A moment hierarchy for spins 1 on a 14-site fragment of the simple cubic lattice

All 14 sites have spin s = 1. H = Σ J Sᵢ·Sⱼ over 21 bonds:
J = 1 on 1–2, 1–3, 2–4, 2–8, 3–4, 3–10, 4–5, 4–6, 4–11, 5–7, 5–12, 6–7, 6–14, 8–9, 8–11, 9–12, 10–11, 10–13, 11–12, 11–14, 13–14
It has 4,782,969 states and 8 site symmetries. Enclose its ground-state energy E₀.

Bounds are rounded outwards (lower ones down, upper ones up). Gaps and percentages come from the printed bounds.

Luttinger–Tisza. As a matrix, J + diag(μ) ⪰ 0 for μ = 2 on {1,7,9,13}, 3 on {2,3,5,6,8,10,12,14} and 5 on {4,11}. Then H + ½Σ μSᵢ² is a sum of squares, and E₀ ≥ −½Σ μ s(s+1) = −½(4×2×2 + 8×3×2 + 2×5×2) ≥ −42.000. With s² instead, unentangled states have ⟨H⟩ ≥ −21.000.

Or split H into solvable pieces and their symmetry images, and add up the minima. S(A) sums the spins on the sites A:
  0.5 S₄·S(2,3,5,6,11) ≥ −0.5×1×(5 + 1) = −3; likewise S₁₁·S(4,8,10,12,14)
  0.5 S₂·S(1,4,8) ≥ −0.5×1×(3 + 1) = −2 [8 images]
  0.5 S₁·S(2,3) ≥ −0.5×1×(2 + 1) = −1.5; likewise S₇·S(5,6), S₉·S(8,12) and S₁₃·S(10,14)
Pairs in several pieces get their full J: 2×0.5 = 1 on 1–2, 2–4, 2–8, 4–11 (and pairs equivalent by symmetry). So E₀ ≥ −2×3 − 8×2 − 4×1.5 = −28. Luttinger–Tisza's optimum would make 0.5 S₄·S(2,3,5,6,11) ≈ −5.0, below its minimum.

From above, couple spins of sizes a and b to c (a ⊗ b → c), step by step. In a coupled state Sᵢ acts as gᵢS(A) (projection theorem), with g = 1 at first. Joining A to B adds the energy K times the product S(A)·S(B), where K = Σ J gᵢgⱼ over the bonds between them:
  Align S(1,7,8,12) to 4: g = 1/4.
  Align S(2,5) to 2: g = 1/2.
  Align S(3,11,13) to 3: g = 1/3.
  S(3,11,13) with S₁₀, 3 ⊗ 1 → 2: product (6 − 12 − 2)/2 = −4, K = 3×1×(1/3) = 1, energy −4; g scales by (12 − 4)/6 = 4/3 and −1/3.
  S(3,10,11,13) with S₆, 2 ⊗ 1 → 3: product (12 − 6 − 2)/2 = 2, K = 0, energy 0; g scales by (6 + 2)/12 = 2/3 and 1/3.
  S(1,7,8,12) with S₉, 4 ⊗ 1 → 3: product (12 − 20 − 2)/2 = −5, K = 2×1×(1/4) = 0.5, energy −2.5; g scales by (20 − 5)/12 = 5/4 and −1/4.
  S(3,6,10,11,13) with S₁₄, 3 ⊗ 1 → 2: product (6 − 12 − 2)/2 = −4, K = 1×(1/3) + 2×1×(8/27) = 25/27, energy −100/27; g scales by (12 − 4)/6 = 4/3 and −1/3.
  S(2,5) with S(3,6,10,11,13,14), 2 ⊗ 2 → 4: product (20 − 6 − 6)/2 = 4, K = 0, energy 0; g scales by 1/2 and 1/2.
  S(2,3,5,6,10,11,13,14) with S₄, 4 ⊗ 1 → 3: product (12 − 20 − 2)/2 = −5, K = 2×1×(1/4) + 2×1×(16/81) + 1×(2/9) = 181/162, energy −905/162; g scales by (20 − 5)/12 = 5/4 and −1/4.
  S(1,7,8,9,12) with S(2…6,10,11,13,14), 3 ⊗ 3 → 0: product (0 − 12 − 12)/2 = −12, K = 4×1×(5/16)×(5/16) + 3×1×(20/81)×(5/16) + 1×(5/18)×(5/16) = 1225/1728, energy −1225/144.
So E₀ ≤ −4 − 2.5 − 100/27 − 905/162 − 1225/144 < −24.297, with S = 0.

Matrix-product states of spin 0 keeping 10, 30, 100 and 300 multiplets (2 s) certify E₀ ≤ −26.179, −26.280, −26.282 and −26.282. From below, minimize ⟨H⟩ over moments that obey ⟨O†O⟩ ≥ 0 for O in a growing span of operators, and two commutator conditions that any ground state meets. Quadratics are Sᵢ·Sⱼ, Sᵢ×Sⱼ and the symmetric traceless tensors SᵢᵃSⱼᵇ (also with i = j). Gaps are relative to the best trial energy, −26.282:
  the identity and the 14 spins, which is Luttinger–Tisza with the best μ (17 moments, <0.1 s): E₀ ≥ −42.000, gap 60%
  + quadratics on the 21 bonds (145 moments, <0.1 s): E₀ ≥ −26.934, gap 2.5%
  + quadratics on 53 pairs within distance 2 (440 moments, 0.3 s): E₀ ≥ −26.522, gap 0.91%
  + quadratics on all 91 pairs (594 moments, 0.7 s): E₀ ≥ −26.491, gap 0.80%
  + ⟨[H, Sᵢ·Sⱼ×Sₖ]⟩ = 0 (594 moments, 0.9 s): E₀ ≥ −26.478, gap 0.75%
  + ⟨[O†, [H, O]]⟩ ≥ 0 (594 moments, 3 s): E₀ ≥ −26.418, gap 0.52%
  + Sᵢ(Sⱼ·Sₖ) and Sᵢ·Sⱼ×Sₖ on connected sites (2312 moments, 10 s): E₀ ≥ −26.313, gap 0.12%
So −1.8795 ≤ E₀/14 ≤ −1.8772. Entanglement gains at least −21 + 26.282 = 5.282, and the enclosure's width, 0.031, is 0.59% of that.

The quadratics gain 15.509 in reaching −26.491. That bound falls to −27.472 (6% of the gain lost) without Sᵢ·Sⱼ, falls to −31.753 (34% of the gain lost) without Sᵢ×Sⱼ and falls to −26.495 (under 1% of the gain lost) without the tensors.

Uncertified mean ⟨Sᵢ·Sⱼ⟩ in the last relaxation (trial state in brackets), for 47 of the 91 pairs:
  distance 1: −1.396 (−1.393) on 8 pairs like 1–2, −1.140 (−1.141) on 8 pairs like 2–4, −1.230 (−1.229) on 4 pairs like 2–8, −1.100 (−1.098) on 4–11
  distance 2: 0.923 (0.925) on 4 pairs like 1–4, 0.859 (0.862) on 8 pairs like 1–8, 0.934 (0.934) on 4 pairs like 2–3
  distance 3: −0.800 (−0.809) on 8 pairs like 1–5
  distance 4: 0.742 (0.750) on 2 pairs like 1–7
The pieces' gap of 6.5% arises as the trial state's unrounded correlations give 0.5 S₄·S(2,3,5,6,11) ≈ −2.83 against −3, 0.5 S₂·S(1,4,8) ≈ −1.88 against −2 and 0.5 S₁·S(2,3) ≈ −1.39 against −1.5.

With ⟨H⟩ at most the trial energy, quadratics and commutators certify that in any ground state ⟨Sᵢ·Sⱼ⟩ on 4–11 is in [−1.197, −0.951], out of [−2, 1]. Likewise S(S+1) ≤ 0.9, so the total spin is 0. As no loop is frustrated, Lieb–Mattis agrees.